A self-gravitating Bose mixture of 6 + 3 particles with masses 1 and 5

In the 3D continuum (ħ = 1), 6 bosons A of mass 1 and 3 bosons B of mass 5 attract through −g/r, with g = 1 for AA, 25 for BB and 5 for AB. Bound the lowest energy E at zero total momentum.

Final and intermediate bounds are rounded outwards (lower ones down, upper ones up). Gaps come from the printed bounds.

1. Sharing the kinetic energy. Give like pairs k = (pᵢ − pⱼ)/2, and unlike ones, with i in A, k = xpᵢ − ypⱼ, where x + y = 1. Each k is conjugate to its pair's separation, so if the kinetic energy is Σ ak², H is a sum of hydrogen atoms, each at least −g²/(4a). Let S and S′ be each species' sum of p², and ±Q its total momentum. Then Σ k² is (6S − Q²)/4 over AA, (3S′ − Q²)/4 over BB, and 3x²S + 6y²S′ + 2xyQ² over AB. Matching the kinetic energy fixes the three a. The best x below comes from a scan.
x = 5/6: (2/21)(6S − Q²)/4 + (2/21)(3S′ − Q²)/4 + (6/35)(25S/12 + S′/6 + 5Q²/18) = S/2 + S′/10,
so E ≥ −(15·1²/(2/21) + 3·25²/(2/21) + 18·5²/(6/35))/4 = −11235/2 ≥ −5618.
x = 0.9: (38/1815)(6S − Q²)/4 + (214/1815)(3S′ − Q²)/4 + (70/363)(2.43S + 0.06S′ + 0.18Q²) = S/2 + S′/10,
so E ≥ −(15·1²/(38/1815) + 3·25²/(214/1815) + 18·5²/(70/363))/4 ≥ −4739.

2. Local energy. For ψ > 0, E is at least the least Hψ/ψ (Barta). Take a product of e^(−cr) over pairs, with c = μg and μ the reduced mass. Every 1/r cancels, each pair leaves −c²/(2μ), and each angle leaves −w cos θ, with w the product of the corner's two c over its mass. Maximize each triangle's three angles together. With unit vectors eᵢ along the opposite sides, taken round the triangle, Σ wᵢ cos θᵢ = w₁w₂w₃(Σ 1/wᵢ² − |Σ eᵢ/wᵢ|²)/2. Drop the square, unless one 1/w outweighs the other two: then the maximum is on a line, the two larger w less the smallest. Here c = 1/2 for AA, 125/2 for BB and 25/6 for AB, and the pairs leave −15·(1/4) − 3·(3125/4) − 18·(125/12) = −2535.
20 triangles AAA: w = 1/4, 1/4, 1/4 give at most 3·(1/4)/2 = 0.375
45 triangles AAB: w = 25/12, 25/12, 125/36 give at most ((125/36)·(25/12)/(25/12) + (125/36)·(25/12)/(25/12) + (25/12)·(25/12)/(125/36))/2 ≤ 4.098
18 triangles ABB: w = 625/36, 625/12, 625/12 give at most 625/12 + 625/12 − 625/36 ≤ 86.81
One triangle BBB: w = 3125/4, 3125/4, 3125/4 give at most 3·(3125/4)/2 ≤ 1172
So E ≥ −2535 − 20·0.375 − 45·4.098 − 18·86.81 − 1172 ≥ −5462.

3. Product states. Any state bounds E from above, by −V²/(4T) after the best dilation, where V is its attraction and T its kinetic energy less the centre of mass's. N particles of mass m add N(1/m − 1/21)⟨p²⟩/2 to T. Clouds from e^(−ar) and e^(−br) have ⟨1/r₁₂⟩ = ab(a² + 3ab + b²)/(a + b)³, which is 5a/8 at a = b. For e^(−ar²/2) and e^(−br²/2) it's 2√(ab/(π(a + b))). T is 20/7 of an A's ⟨p²⟩ plus 8/35 of a B's.
With A in e^(−2r) and B in e^(−13r), T = (20/7)·4 + (8/35)·169 = 1752/35 and V = 15·5·2/8 + 75·5·13/8 + 90·2·13·(2² + 3·2·13 + 13²)/15³ ≥ 802.15. So E ≤ −802.15²/(4·(1752/35)) ≤ −3213.
With A in e^(−r²/2) and B in e^(−20r²), T = 1.5·(20/7 + (8/35)·40) = 18 and V = (2/√π)(15·√(1/2) + 75·√20 + 90·√(40/41)) ≥ 490.74. So E ≤ −490.74²/(4·18) ≤ −3344.

Result: −4739 ≤ E ≤ −3344. Relative to the trial state's total binding, 3344, the gaps are 68.0% (shared kinetic energy at x = 5/6), 41.7% (shared kinetic energy at x = 0.9) and 63.3% (local energy).

Second case. 6 bosons A of mass 1 and 3 bosons B of mass 5 attract through −g/r, with g = 1 for AA, 1 for BB and 1 for AB.

1. Sharing the kinetic energy.
x = 5/6: (2/21)(6S − Q²)/4 + (2/21)(3S′ − Q²)/4 + (6/35)(25S/12 + S′/6 + 5Q²/18) = S/2 + S′/10,
so E ≥ −(15·1²/(2/21) + 3·1²/(2/21) + 18·1²/(6/35))/4 = −73.5.
x = 0.77: (34142/226935)(6S − Q²)/4 + (15446/226935)(3S′ − Q²)/4 + (7000/45387)(1.7787S + 0.3174S′ + 0.3542Q²) = S/2 + S′/10,
so E ≥ −(15·1²/(34142/226935) + 3·1²/(15446/226935) + 18·1²/(7000/45387))/4 ≥ −65.13.

2. Local energy. Here c = 1/2 for AA, 5/2 for BB and 5/6 for AB, and the pairs leave −15·(1/4) − 3·(5/4) − 18·(5/12) = −15.
20 triangles AAA: w = 1/4, 1/4, 1/4 give at most 3·(1/4)/2 = 0.375
45 triangles AAB: w = 5/12, 5/12, 5/36 give at most 5/12 + 5/12 − 5/36 ≤ 0.6945
18 triangles ABB: w = 25/36, 5/12, 5/12 give at most ((25/36)·(5/12)/(5/12) + (25/36)·(5/12)/(5/12) + (5/12)·(5/12)/(25/36))/2 ≤ 0.8195
One triangle BBB: w = 5/4, 5/4, 5/4 give at most 3·(5/4)/2 = 1.875
So E ≥ −15 − 20·0.375 − 45·0.6945 − 18·0.8195 − 1.875 ≥ −70.38.

3. Product states. T is 20/7 of an A's ⟨p²⟩ plus 8/35 of a B's.
With A in e^(−5r) and B in e^(−11r), T = (20/7)·25 + (8/35)·121 = 3468/35 and V = 15·5·5/8 + 3·5·11/8 + 18·5·11·(5² + 3·5·11 + 11²)/16³ ≥ 142.66. So E ≤ −142.66²/(4·(3468/35)) ≤ −51.34.
With A in e^(−r²/2) and B in e^(−2r²), T = 1.5·(20/7 + (8/35)·4) = 198/35 and V = (2/√π)(15·√(1/2) + 3·√2 + 18·√0.8) ≥ 34.922. So E ≤ −34.922²/(4·(198/35)) ≤ −53.89.

Result: −65.13 ≤ E ≤ −53.89. Relative to the trial state's total binding, 53.89, the gaps are 36.4% (shared kinetic energy at x = 5/6), 20.9% (shared kinetic energy at x = 0.77) and 30.6% (local energy). Alone, each species' energy is at least −N²(N − 1)mg²/16 (Hall–Post), or −45/4 − 45/8 in all, so mixing gains at least 37.01.

Third case. 6 bosons A of mass 1 and 3 bosons B of mass 5 attract through −g/r, with g = 1 for AA, 2 for BB and 3 for AB.

1. Sharing the kinetic energy.
x = 5/6: (2/21)(6S − Q²)/4 + (2/21)(3S′ − Q²)/4 + (6/35)(25S/12 + S′/6 + 5Q²/18) = S/2 + S′/10,
so E ≥ −(15·1²/(2/21) + 3·2²/(2/21) + 18·3²/(6/35))/4 = −2457/8 ≥ −307.2.

2. Local energy. Here c = 1/2 for AA, 5 for BB and 5/2 for AB, and the pairs leave −15·(1/4) − 3·5 − 18·(15/4) = −345/4.
20 triangles AAA: w = 1/4, 1/4, 1/4 give at most 3·(1/4)/2 = 0.375
45 triangles AAB: w = 5/4, 5/4, 5/4 give at most 3·(5/4)/2 = 1.875
18 triangles ABB: w = 25/4, 5/2, 5/2 give at most ((25/4)·(5/2)/(5/2) + (25/4)·(5/2)/(5/2) + (5/2)·(5/2)/(25/4))/2 = 6.75
One triangle BBB: w = 5, 5, 5 give at most 3·5/2 = 7.5
So E ≥ −345/4 − 20·0.375 − 45·1.875 − 18·6.75 − 7.5 = −2457/8 ≥ −307.2.

3. Product states. T is 20/7 of an A's ⟨p²⟩ plus 8/35 of a B's.
With A in e^(−3r) and B in e^(−7r), T = (20/7)·9 + (8/35)·49 = 1292/35 and V = 15·5·3/8 + 6·5·7/8 + 54·3·7·(3² + 3·3·7 + 7²)/10³ ≥ 191.58. So E ≤ −191.58²/(4·(1292/35)) ≤ −248.5.
With A in e^(−r²) and B in e^(−9r²/2), T = 1.5·((20/7)·2 + (8/35)·9) = 408/35 and V = (2/√π)(15·√1 + 6·√(9/2) + 54·√(18/11)) ≥ 109.23. So E ≤ −109.23²/(4·(408/35)) ≤ −255.8.

Result: −307.2 ≤ E ≤ −255.8. Relative to the trial state's total binding, 255.8, the gaps are 20.1% (shared kinetic energy at x = 5/6) and 20.1% (local energy). Alone, each species' energy is at least −N²(N − 1)mg²/16 (Hall–Post), or −45/4 − 45/2 in all, so mixing gains at least 222.0.